Lattice gas on the bcc lattice, with a hard core, V₃, V₄, V₅ and V₆

The infinite bcc lattice consists of the integer points (x, y, z) with all three coordinates even or all odd, with metric R² = x² + y² + z². Each site has an occupation n = 0 or 1, and H = Σ V nᵢnⱼ, counting each pair once, with couplings labelled by symmetry class. No two particles may form a pair of class 1 or 2.

class | R² | example | pairs per site
1 | 3 | (0,0,0) to (1,1,1) | 4
2 | 4 | (0,0,0) to (2,0,0) | 3
3 | 8 | (0,0,0) to (2,2,0) | 6
4 | 11 | (0,0,0) to (3,1,1) | 12
5 | 12 | (0,0,0) to (2,2,2) | 4
6 | 16 | (0,0,0) to (4,0,0) | 3

Bound the least energy per site E₀ at each density θ from 0 to close packing, for (V₃, V₄, V₅, V₆) = (4, 4, 1, 2), (6, 2, −4, 1), (4, 1, 1, −1) and (12, 9, 3, −4).

With spatial averages θ = ⟨n⟩ and P = ⟨nᵢnⱼ⟩, the energy per site is E = 6V₃P₃ + 12V₄P₄ + 4V₅P₅ + 3V₆P₆. An inequality that holds in every state of a small cluster can be averaged over all the cluster's symmetry images. That makes it a linear constraint on these moments in any configuration, periodic or not. Below, a, b, c, … are the values on a cluster's sites, in order, and brackets give the classes of their pairs. Coexisting domains of two structures attain the chord between their points (θ, E). Kanamori's method proves a chord to be E₀ by writing E minus the chord as a sum of nonnegative terms.

For (4, 4, 1, 2), E = 24P₃ + 48P₄ + 4P₅ + 6P₆. A search of periodic cells suggests these structures, with moments (θ, P₃, P₄, P₅, P₆):
I: the empty lattice; (0, 0, 0, 0, 0); E = 0
II: particles only where 6x + 5y + 3z ≡ 0 mod 15 (15-site cell, space group I4/m); (1/15, 0, 0, 0, 0); E = 0
III: particles only at (0,0,0), (2,2,0), (0,−2,2), (4,0,2), (−2,2,2), (2,4,2), (2,0,4), (0,2,4), with periods (4,4,4), (4,−4,4), (−4,4,4) (64-site cell, space group Ia-3d); (1/8, 1/32, 0, 1/32, 0); E = 7/8
IV: particles only where x + y + z ≡ 0 mod 6 (6-site cell, space group P-3m1); (1/6, 1/12, 0, 1/24, 0); E = 13/6
V: particles only where x + y + z ≡ 0 mod 4 (4-site cell, D0₃ order); (1/4, 1/4, 0, 0, 1/4); E = 15/2

Chord I–II is exact, as E = 24P₃ + 48P₄ + 4P₅ + 6P₆ ≥ 0.
On the 15-site cluster a (1,1,−1), b (0,0,0), c (2,0,0), d (0,2,0), e (2,2,0), f (1,−1,1), g (−1,1,1), k (1,1,1), l (3,1,1), m (1,3,1), o (0,0,2), p (2,0,2), r (0,2,2), s (2,2,2), t (1,1,3), add these lines, whose means follow the arrows:
  −(a + b + c + d + e + f + g + k + l + m + o + p + r + s + t) → −15θ
  af + ag + al + am + be + bp + br + cd + co + cs + do + ds + ep + er + fg + fl + ft + gm + gt + lm + lt + mt + os + pr → 24P₃
  ao + ap + ar + as + bl + bm + bt + cg + cm + ct + df + dl + dt + ef + eg + et + fr + fs + gp + gs + lo + lr + mo + mp → 24P₄
  bs + cr + dp + eo → 4P₅
  at + fm + gl → 3P₆
Over 167 allowed states the least sum is −1, so L₁ = 1 − 15θ + 24P₃ + 24P₄ + 4P₅ + 3P₆ ≥ 0.
Chord II–III is exact, as E − (15θ − 1) = L₁ + 24P₄ + 3P₆ ≥ 0.
On the 13-site cluster a (0,0,0), b (2,0,0), c (0,2,0), d (2,2,0), e (1,−1,1), f (−1,1,1), g (1,1,1), k (3,1,1), l (1,3,1), m (0,0,2), o (2,0,2), p (0,2,2), r (2,2,2), add:
  −2(a + b + c + d + m + o + p + r) − 3(e + f + g + k + l) → −31θ
  3(ef + ek + fl + kl) + ad + ao + ap + bc + bm + br + cm + cr + do + dp + mr + op → 24P₃
  2(ak + al + bf + bl + ce + ck + de + df + ep + er + fo + fr + km + kp + lm + lo) → 32P₄
  ar + bp + co + dm → 4P₅
  3(el + fk) → 6P₆
Over 83 allowed states the least sum is −3, so L₂ = 3 − 31θ + 24P₃ + 32P₄ + 4P₅ + 6P₆ ≥ 0.
Chord III–IV is exact, as E − (31θ − 3) = L₂ + 16P₄ ≥ 0.
On (−2,0,0), (2,0,0), (0,2,0) [ac, bc in class 3; ab in 6], the integer N = a+b−c has ⟨N⟩ = θ and ⟨N²⟩ = 3θ − 4P₃ + 2P₆, so N(N−1) ≥ 0 gives L₃ = θ − 2P₃ + P₆ ≥ 0.
On a (−1,1,−1), b (1,1,−1), c (0,0,0), d (2,0,0), e (0,2,0), f (2,2,0), g (−1,1,1), k (1,1,1), add:
  −(a + b + c + d + e + f + g + k) → −8θ
  ak + bg + cf + de → 4P₃
  ad + af + dg + fg → 4P₄
Over 17 allowed states the least sum is −1, so L₄ = 1 − 8θ + 4P₃ + 4P₄ ≥ 0.
On a (1,−1,−1), b (0,0,0), c (2,0,0), d (0,2,0), e (2,2,0), f (−1,1,1), g (1,1,1), k (3,1,1), l (0,0,2), m (2,0,2), add:
  −(d + e + l + m) − 2(a + b + c + f + g + k) → −16θ
  2ag + be + bm + cd + cl → 6P₃
  2(bk + cf) + ad + ae + al + am + dk + ef + fm + kl → 12P₄
  2(af + ak) → 4P₅
  2fk → 2P₆
Over 48 allowed states the least sum is −2, so L₅ = 1 − 8θ + 3P₃ + 6P₄ + 2P₅ + P₆ ≥ 0.
Chord IV–V is exact, as E − (64θ − 17/2) = 4L₃ + (13/2)L₄ + 2L₅ + 10P₄ ≥ 0.
On the tetrahedron a (0,0,0), b (0,2,0), c (1,1,1), d (−2,0,2) [ab, ac, bc excluded; ad in 3; cd in 4; bd in 5], N = a+b+c−d has ⟨N⟩ = 2θ and ⟨N²⟩ = 4θ − 2P₃ − 2P₄ − 2P₅, so N(N−1) ≥ 0 gives L₆ = θ − P₃ − P₄ − P₅ ≥ 0.
Also 1/4 − θ = (1/4)L₄ + L₆ + P₅, so V is close-packed.

So at chemical potential μ the ground state has θ = 1/15 for 0 < μ < 15, θ = 1/8 for 15 < μ < 31 and θ = 1/6 for 31 < μ < 64. A linear program at fixed θ also bounds E₀, starting from the range that the one-site moment leaves each term alone (Fréchet's inequalities). The table gives its bound at the θ of II, III, IV and V as larger clusters are admitted, and the worst gap there, relative to |E| = 15/2 of V.

θ | 1/15 | 1/8 | 1/6 | 1/4 | gap
each term alone (Fréchet) | 0 | 0 | 0 | 0 | 100%
plus L on ≤ 3 sites | 0 | 0 | 0 | 0 | 100%
plus L on ≤ 4 sites | 0 | 0 | 0 | 0 | 100%
plus L on ≤ 8 sites | 0 | 0 | 2 | 15/2 | 12%
plus L on ≤ 10 sites | 0 | 0 | 13/6 | 15/2 | 12%
plus L on ≤ 13 sites | 0 | 7/8 | 13/6 | 15/2 | 0
plus L on ≤ 15 sites | 0 | 7/8 | 13/6 | 15/2 | 0

For (6, 2, −4, 1), E = 36P₃ + 24P₄ − 16P₅ + 3P₆. The candidates are:
I: θ = 0, E = 0
VI: particles only at (0,0,0), with periods (2,2,2), (2,−2,2), (−2,2,2) (8-site cell, space group Im-3m); (1/8, 0, 0, 1/8, 1/8); E = −13/8
VII: particles only at (0,0,0), (−1,3,1), (2,2,2), (1,−1,3), (−1,1,3), (1,1,5), with periods (4,4,0), (4,0,4), (0,4,4) (32-site cell, space group Fd-3m); (3/16, 1/16, 1/16, 1/32, 0); E = 13/4
V: θ = 1/4, E = 39/4

On a (0,0,−2), b (1,−1,−1), c (−1,1,−1), d (1,1,−1), e (0,−2,0), f (−2,0,0), g (0,0,0), k (2,0,0), l (0,2,0), m (2,2,0), o (−1,−1,1), p (1,−1,1), r (−1,1,1), s (1,1,1), t (3,1,1), u (1,3,1), v (0,0,2), w (2,0,2), β (0,2,2), γ (1,1,3), add:
  b + c + m + o + w + β → 6θ
  −(bs + cs + gm + gw + gβ + os) → −6P₃
  −(bm + bw + cm + cβ + ow + oβ) → −6P₄
  −(am + br + bt + cp + cu + do + ew + fβ + kβ + lw + mv + oγ) → −12P₅
  av + dγ + el + fk + pu + rt → 6P₆
Over 934 allowed states the least sum is 0, so L₇ = θ − P₃ − P₄ − 2P₅ + P₆ ≥ 0.
Chord I–VI is exact, as E + 13θ = 10L₆ + 3L₇ + 49P₃ + 37P₄ ≥ 0.
On a (0,0,0), b (2,2,0), c (1,−1,1), d (−1,1,1), e (0,0,2), f (2,2,2) [ac, ad, ae, bf, ce, de excluded; ab, cd, ef in 3; bc, bd, cf, df in 4; af, be in 5], N = a−b+c+d+e−f has ⟨N⟩ = 2θ and ⟨N²⟩ = 6θ − 2P₃ − 8P₄ − 4P₅, so N(N−1) ≥ 0 gives L₈ = 2θ − P₃ − 4P₄ − 2P₅ ≥ 0.
On a (1,1,−1), b (0,0,0), c (2,0,0), d (0,2,0), e (−1,−1,1), f (−1,1,1), g (1,1,1), k (2,0,2), add:
  e + k → 2θ
  −(bk + eg) → −2P₃
  −(ce + ek + fk) → −3P₄
  −(ae + dk) → −2P₅
Over 25 allowed states the least sum is 0, so L₉ = 2θ − 2P₃ − 3P₄ − 2P₅ ≥ 0.
Chord VI–VII is exact, as E − (78θ − 91/8) = (91/8)L₄ + 3L₇ + (7/2)L₈ + (3/2)L₉ ≥ 0.
On the tetrahedron a (1,1,−1), b (0,0,0), c (0,2,0), d (3,1,1) [ab, ac, bc excluded; ad in 3; bd, cd in 4], N = a+b+c−d has ⟨N⟩ = 2θ and ⟨N²⟩ = 4θ − 2P₃ − 4P₄, so N(N−1) ≥ 0 gives L₁₀ = θ − P₃ − 2P₄ ≥ 0.
On a (−2,0,0), b (2,0,0), c (0,2,0), d (−1,1,1), e (1,1,1), f (0,0,2), g (0,2,2), add:
  a + b → 2θ
  cf − (ac + af + bc + bf) → −3P₃
  −(ae + bd) → −2P₄
  −(ag + bg) → −2P₅
  ab → P₆
Over 24 allowed states the least sum is 0, so L₁₁ = 2θ − 3P₃ − 2P₄ − 2P₅ + P₆ ≥ 0.
Chord VII–V is exact, as E − (104θ − 65/4) = (65/4)L₄ + 5L₉ + 10L₁₀ + 3L₁₁ ≥ 0.
So θ = 1/8 for −13 < μ < 78 and θ = 3/16 for 78 < μ < 104. At θ = 1/4 the linear program's bound, with Fréchet's inequalities always kept, drops from 39/4 to 3 without L₄. No other single L matters there.

For (4, 1, 1, −1), E = 24P₃ + 12P₄ + 4P₅ − 3P₆. The candidates are:
I: θ = 0, E = 0
VIII: particles only at (0,0,0), with periods (4,0,0), (0,4,0), (0,0,4) (16-site cell, space group Pm-3m); (1/16, 0, 0, 0, 1/16); E = −3/16
VI: θ = 1/8, E = 1/8
IX: particles only where 3x + 3y + 2z ≡ 0 mod 12 (6-site cell, space group Cmmm); (1/6, 1/18, 1/36, 0, 1/9); E = 4/3
V: θ = 1/4, E = 21/4

On the tetrahedron a (0,0,0), b (4,0,0), c (1,−1,1), d (1,1,1) [ac, ad, cd excluded; bc, bd in 4; ab in 6], N = a−b+c+d has ⟨N⟩ = 2θ and ⟨N²⟩ = 4θ − 4P₄ − 2P₆, so N(N−1) ≥ 0 gives L₁₂ = θ − 2P₄ − P₆ ≥ 0.
Chord I–VIII is exact, as E + 3θ = 3L₁₂ + 24P₃ + 18P₄ + 4P₅ ≥ 0.
On a (1,1,−3), b (0,0,0), c (2,0,0), d (0,2,0), e (2,2,0), f (1,1,1) [bc, bd, bf, ce, cf, de, df, ef excluded; be, cd in 3; ab, ac, ad, ae in 4; af in 6], L₁₃ = ⟨a(1−b)(1−c)(1−d)(1−e)(1−f) + cd(1−a) + be(1−a)⟩ = θ + 2P₃ − 4P₄ − P₆ ≥ 0.
On a (−1,−1,−1), b (1,−1,−1), c (3,−1,−1), d (−1,1,−1), e (1,1,−1), f (3,1,−1), g (0,−2,0), k (2,−2,0), l (0,0,0), m (2,0,0), o (0,2,0), p (2,2,0), r (−1,−1,1), s (1,−1,1), t (3,−1,1), u (−1,1,1), v (1,1,1), w (3,1,1), β (0,−2,2), γ (2,−2,2), ζ (0,0,2), η (2,0,2), κ (0,2,2), ξ (2,2,2), add:
  −(g + k + o + p + r + t + u + w) − 2(b + e + l + m + s + v + ζ + η) → −24θ
  2(bv + es + lη + mζ) + ae + as + au + bd + bf + br + bt + ce + cs + cw + dr + dv + eu + ew + ft + fv + gm + gγ + gζ + kl + kβ + kη + lp + lβ + lκ + mo + mγ + mξ + oζ + oξ + pη + pκ + rv + su + sw + tv + βη + γζ + ζξ + ηκ → 48P₃
  2(aβ + aζ + bβ + bγ + bζ + bη + cγ + cη + dζ + dκ + eζ + eη + eκ + eξ + fη + fξ) + ao + bo + bp + cp + dg + eg + ek + fk + gt + gu + gv + kr + kv + kw + lt + lw + mr + mu + or + os + ow + ps + pt + pu + rγ + rη + tβ + tζ + uη + uξ + wζ + wκ → 64P₄
  av + bu + bw + cv + ds + er + et + fs + gη + kζ + lγ + lξ + mβ + mκ + oη + pζ → 16P₅
  −2(ac + df + βκ + γξ) → −8P₆
Over 2,227 allowed states the least sum is −2, so L₁₄ = 1 − 12θ + 24P₃ + 32P₄ + 8P₅ − 4P₆ ≥ 0.
Chord VIII–VI is exact, as E − (5θ − 1/2) = L₁₃ + (1/2)L₁₄ + 10P₃ ≥ 0.
On a (1,1,−1), b (0,0,0), c (2,0,0), d (0,2,0), e (2,2,0), f (1,−1,1), g (−1,1,1), k (1,1,1), l (3,1,1), m (0,0,2), o (2,0,2), add:
  −2(a + b + c + d + e + f + k + m + o) → −18θ
  2(af + be + bo + cd + cm + dm + eo) + ag + al + fg + fl → 18P₃
  2(am + ao + df + ef) → 8P₄
  2(do + em) → 4P₅
  −2gl → −2P₆
Over 49 allowed states the least sum is −2, so L₁₅ = 1 − 9θ + 9P₃ + 4P₄ + 2P₅ − P₆ ≥ 0.
Chord VI–IX is exact, as E − (29θ − 7/2) = (3/2)L₄ + L₁₂ + 2L₁₅ ≥ 0.
On a (−1,1,−1), b (1,1,−1), c (−2,0,0), d (0,0,0), e (2,0,0), f (−2,2,0), g (0,2,0), k (2,2,0), l (−1,−1,1), m (1,−1,1), o (−1,3,1), p (1,3,1), r (−2,0,2), s (0,0,2), t (2,0,2), u (−2,2,2), v (0,2,2), w (2,2,2), β (−1,1,3), γ (1,1,3), add:
  2(d + g + s + v) + a + b + l + m + o + p + β + γ → 16θ
  −4(dv + gs) → −8P₃
  −(ar + au + bt + bw + co + cβ + ep + eγ + fl + fβ + km + kγ + lu + mw + or + pt) − 2(as + av + bs + bv + do + dp + dβ + dγ + gl + gm + gβ + gγ + lv + mv + os + ps) → −48P₄
  2(am + ap + bl + bo + lγ + mβ + oγ + pβ) → 16P₅
  −2(aβ + bγ + lo + mp) → −8P₆
Over 1,061 allowed states the least sum is 0, so L₁₆ = 2θ − P₃ − 6P₄ + 2P₅ − P₆ ≥ 0.
Chord IX–V is exact, as E − (47θ − 13/2) = (13/2)L₄ + L₁₂ + 2L₁₆ ≥ 0.
So θ = 1/16 for −3 < μ < 5, θ = 1/8 for 5 < μ < 29 and θ = 1/6 for 29 < μ < 47.

For (12, 9, 3, −4), E = 72P₃ + 108P₄ + 12P₅ − 12P₆. The candidates are:
I: θ = 0, E = 0
VIII: θ = 1/16, E = −3/4
VI: θ = 1/8, E = 0
X: particles only at (0,0,0), (2,2,0), (2,0,2), with periods (4,0,0), (0,4,0), (0,0,4) (16-site cell, space group Pm-3m); (3/16, 1/8, 0, 0, 3/16); E = 27/4
V: θ = 1/4, E = 15

Chord I–VIII is exact, as E + 12θ = 12L₁₂ + 72P₃ + 132P₄ + 12P₅ ≥ 0.
Chord VIII–VI is exact, as E − (12θ − 3/2) = 6L₁₂ + (3/2)L₁₄ + 36P₃ + 72P₄ ≥ 0.
On a cluster of 22 sites, optimized weights (not listed), checked on all 1,212 allowed states, give L₁₇ = 6 − 56θ + 45P₃ + 69P₄ + 14P₅ − 6P₆ ≥ 0.
Chord VI–X is exact, as E − (108θ − 27/2) = (117/14)L₄ + (48/7)L₁₂ + (6/7)L₁₇ + (204/7)P₄ ≥ 0.
Chord X–V is exact, as E − (132θ − 18) = 18L₄ + 12L₁₂ + 60P₄ + 12P₅ ≥ 0.
So θ = 1/16 for −12 < μ < 12, θ = 1/8 for 12 < μ < 108 and θ = 3/16 for 108 < μ < 132.

The searches whose results were kept took 2 s, with candidate clusters and inequalities already listed.